A donor off centre in a square quantum well in a magnetic field

An electron between hard walls at z = 0 and 0.25 has H = ½(p + A)² − 1/r, with r measured from z = 0.09375 on the axis, and A = 0.25(−y, x), in effective atomic units. In the continuum, enclose E, the lowest level with L_z = 0, measured from 8π² + 0.25.

Bounds are rounded outwards (lower ones down, upper ones up), with the costs Δ rounded down, and θ and the lowest K up. Percentages come from the printed bounds, and the one after “at most” is rounded up.

With ρ the distance in the plane, 1/r ≤ 1/ρ, and dropping the diamagnetic term gives the two-dimensional level n = 1/2, E ≥ −2 − 0.25, the last term being B(L_z − 1)/2.

Subband n is sin(nπz/0.25). The next six subbands, 2, 3, 4, 5, 6 and 7, cost 3, 8, 15, 24, 35 and 48 times 8π² more than the lowest, or at least Δ = 236, 631, 1184, 1894, 2763 and 3789. Hydrogen's ground state and the diamagnetic inequality give ⟨1/r⟩ ≤ √(2⟨K⟩) for the whole kinetic energy K. The ratio of that bound to K's excess over the threshold falls as K grows. So in the higher subbands it is greatest at their lowest K, about 317, where it's √634/236 ≤ θ = 0.11. So 0.89Δ is left after the attraction. Let V(ρ) be the elements of 1/r from the lowest subband, with V₁ the diagonal one. Keeping that subband alone, the planar well of depth V₁ bounds E from above. Completing a square with each higher subband's remaining cost gives the deeper well W = V₁ + ΣV²/(0.89Δ), which bounds it from below. The table shows three of the V. Its W sums five, unrounded, and charges the rest of the variance to the sixth Δ.
ρ | 1/ρ | V₁ | V to 2 | V to 3 | V to 4 | variance of 1/r | W | 0.94/ρ + 0.15 + 0.03125ρ²
0.01 | 100 | 34.9 | 15 | −9.1 | −14 | 670 | 36.3 | 94.2
0.02 | 50.0 | 25.9 | 8.8 | −5.6 | −6.7 | 170 | 26.3 | 47.2
0.03 | 33.3 | 20.9 | 5.8 | −3.9 | −3.6 | 64 | 21.1 | 31.5
0.05 | 20.0 | 15.2 | 2.9 | −2.1 | −1.2 | 14 | 15.2 | 19.0
0.09 | 11.1 | 9.79 | 1.0 | −0.76 | −0.21 | 1.6 | 9.79 | 10.6
0.2 | 5.00 | 4.83 | 0.15 | −0.12 | −0.0016 | 0.036 | 4.83 | 4.85
0.3 | 3.33 | 3.28 | 0.048 | −0.040 | 0.0017 | 0.0039 | 3.28 | 3.29
0.5 | 2.00 | 1.99 | 0.011 | −0.0091 | 6.9e-4 | 2.1e-4 | 1.99 | 2.04
0.8 | 1.25 | 1.25 | 0.0027 | −0.0023 | 2.0e-4 | 1.3e-5 | 1.25 | 1.35
1 | 1.00 | 0.998 | 0.0014 | −0.0012 | 1.1e-4 | 3.4e-6 | 0.998 | 1.12
The last column is proved to exceed W, so E ≥ −0.25 − 0.15 − 0.94²/(2·0.5²) ≥ −2.17. The mean squared separation along z is 0.0625·(19/192 − 0.5/π²) ≈ 0.00302, so far out V₁ ≈ 1/ρ − 0.00151/ρ³.

Fine staircases put V₁'s level between −1.81866 and −1.81540, so E ≤ −1.81540. All the V² add up to the variance of 1/r in the lowest subband, so W's sum can stop after a few terms, with the remainder charged to the next Δ:
terms | next Δ | lower | gap/binding | seconds
0 | 236 | −1.82849 | 0.72% | 0.4
1 | 631 | −1.82437 | 0.49% | 0.4
2 | 1184 | −1.82346 | 0.44% | 0.4
3 | 1894 | −1.82324 | 0.43% | 0.5
5 | 3789 | −1.82307 | 0.42% | 0.5
So one subband misses at most 0.43% of the binding energy, which is taken at the upper bound. The staircases' own error is 43% of the last gap.

The one-subband state has ⟨ρ⟩ ≈ 0.587 and ⟨V₁⟩ ≈ 2.91, and ⟨V²⟩/Δ is 0.68/236 ≈ 0.0029 for 2, 0.28/631 ≈ 4.4e-4 for 3, 0.44/1184 ≈ 3.7e-4 for 4, 0.027/1894 ≈ 1.4e-5 for 5 and 0.10/2763 ≈ 3.6e-5 for 6 (uncertified).

Scaling the whole geometry, with each E measured from its own subband:
width | θ | lower | upper | gap/binding
0.075 | 0.032 | −2.06967 | −2.06745 | 0.11%
0.15 | 0.064 | −1.94767 | −1.94340 | 0.22%
0.2 | 0.085 | −1.88114 | −1.87528 | 0.31%
0.25 | 0.11 | −1.82307 | −1.81540 | 0.42%
0.3 | 0.13 | −1.77161 | −1.76200 | 0.55%